Shifting the density of three strictly correlated dipoles on 7 sites of a square lattice

A finite lattice model has three dipoles, at most one per site. The sites are A (0,0), B (1,0), C (2,0), D (1,1), E (2,1), F (0,2), G (2,2):

  A B C
    D E
  F   G

The dipolar pair energy 400/r³ is rounded to w = 400, 141, 50, 36, 18 at squared distances r² = 1, 2, 4, 5, 8. For 0 ≤ x ≤ 0.7 the mean occupations are ρ = A 0.3, B 0.4, C 0.7 − x, D x, E 0.6, F 0.4, G 0.6. A plan is a mixture of configurations (lists of occupied sites) with these means, and V(x) is the least mean repulsion of any plan.

The pair energies are
    B   C   D   E   F   G
A 400  50 141  36  50  18
B     400 400 141  36  36
C         141 400  18  50
D             400 141 141
E                  36 400
F                      50

Lower bounds. For a potential u on the sites, let c be the least of repulsion minus summed u over the 35 configurations. Averaging over a plan gives V(x) ≥ c + Σ u_i ρ_i(x), a line of slope u_D − u_C. Each u below is optimal at the stated x, and a configuration that attains c is in brackets.
1. At x = 0, u = (32, 400, 641, 246, 732, 0, 364) has c = 486 − 1405 = −919 (ACE) and Σuρ = 1275.9 − 395x, so V ≥ 356.9 − 395x.
2. At x = 0.7, u = (0, 277, 32, 641, 641, 0, 364) has c = 577 − 1282 = −705 (ADE) and Σuρ = 736.2 + 609x, so V ≥ 31.2 + 609x.
3. Lines 1 and 2 cross at x ≈ 0.32, where u = (55, 146, 87, 269, 423, 0, 332) has c = 118 − 474 = −356 (ACG) and Σuρ = 588.8 + 182x, so V ≥ 232.8 + 182x.
4. Lines 1 and 3 cross at x ≈ 0.22, where u = (0, 123, 364, 214, 700, 0, 364) has c = 118 − 728 = −610 (ACG) and Σuρ = 942.4 − 150x, so V ≥ 332.4 − 150x.
5. Lines 2 and 3 cross at x ≈ 0.47, where u = (0, 123, 32, 487, 641, 0, 364) has c = 577 − 1128 = −551 (ADE) and Σuρ = 674.6 + 455x, so V ≥ 123.6 + 455x.

Upper bounds. At both ends, and wherever the highest line changes, a plan attains it:
x = 0: 0.3 ACG + 0.3 CEF + 0.2 BEG + 0.1 BCG + 0.1 BEF costs 0.3·118 + 0.3·454 + 0.2·577 + 0.1·486 + 0.1·213 = 356.9.
Lines 1 and 4, x = 24.5/245 = 0.1: 0.3 ACG + 0.2 BEF + 0.2 BEG + 0.2 CEF + 0.1 CDG costs 0.3·118 + 0.2·213 + 0.2·577 + 0.2·454 + 0.1·332 = 317.4.
Lines 4 and 3, x = 99.6/332 = 0.3: 0.4 BEF + 0.3 CDG + 0.2 AEG + 0.1 ACG costs 0.4·213 + 0.3·332 + 0.2·454 + 0.1·118 = 287.4.
Lines 3 and 5, x = 109.2/273 = 0.4: 0.4 BEF + 0.3 CDG + 0.2 AEG + 0.1 ADG costs 0.4·213 + 0.3·332 + 0.2·454 + 0.1·300 = 305.6.
Lines 5 and 2, x = 92.4/154 = 0.6: 0.4 BEF + 0.3 ADG + 0.2 DEG + 0.1 CDG costs 0.4·213 + 0.3·300 + 0.2·941 + 0.1·332 = 396.6.
x = 0.7: 0.3 ADG + 0.3 BEF + 0.2 DEG + 0.1 BDG + 0.1 DEF costs 0.3·300 + 0.3·213 + 0.2·941 + 0.1·577 + 0.1·577 = 457.5.
Mixing neighbouring plans attains it in between, so V is exact throughout. Its greatest sag below its end-to-end chord is 112.61, and relative to that the largest gap was 56% with 2 lines, 25% with 3 and 17% with 4.

At a kink two potentials are optimal, so their difference stops a combination of counts n from fluctuating:
x | slope | in every optimal plan
0.1 | −395 → −150 | 32n(FG) − 245n(BC) = −213
0.3 | −150 → 182 | 332n(AD) + 300n(B) + 277n(F) + 245n(G) = 577, and also n(CE) = 1
0.4 | 182 → 455 | 273n(DE) + 87n(G) + 55n(F) + 32n(B) = 360, and also n(DE) = 1
0.6 | 455 → 609 | n(BD) = 1
For any bias b between −150 and 182, V(x) − bx is least at x = 0.3.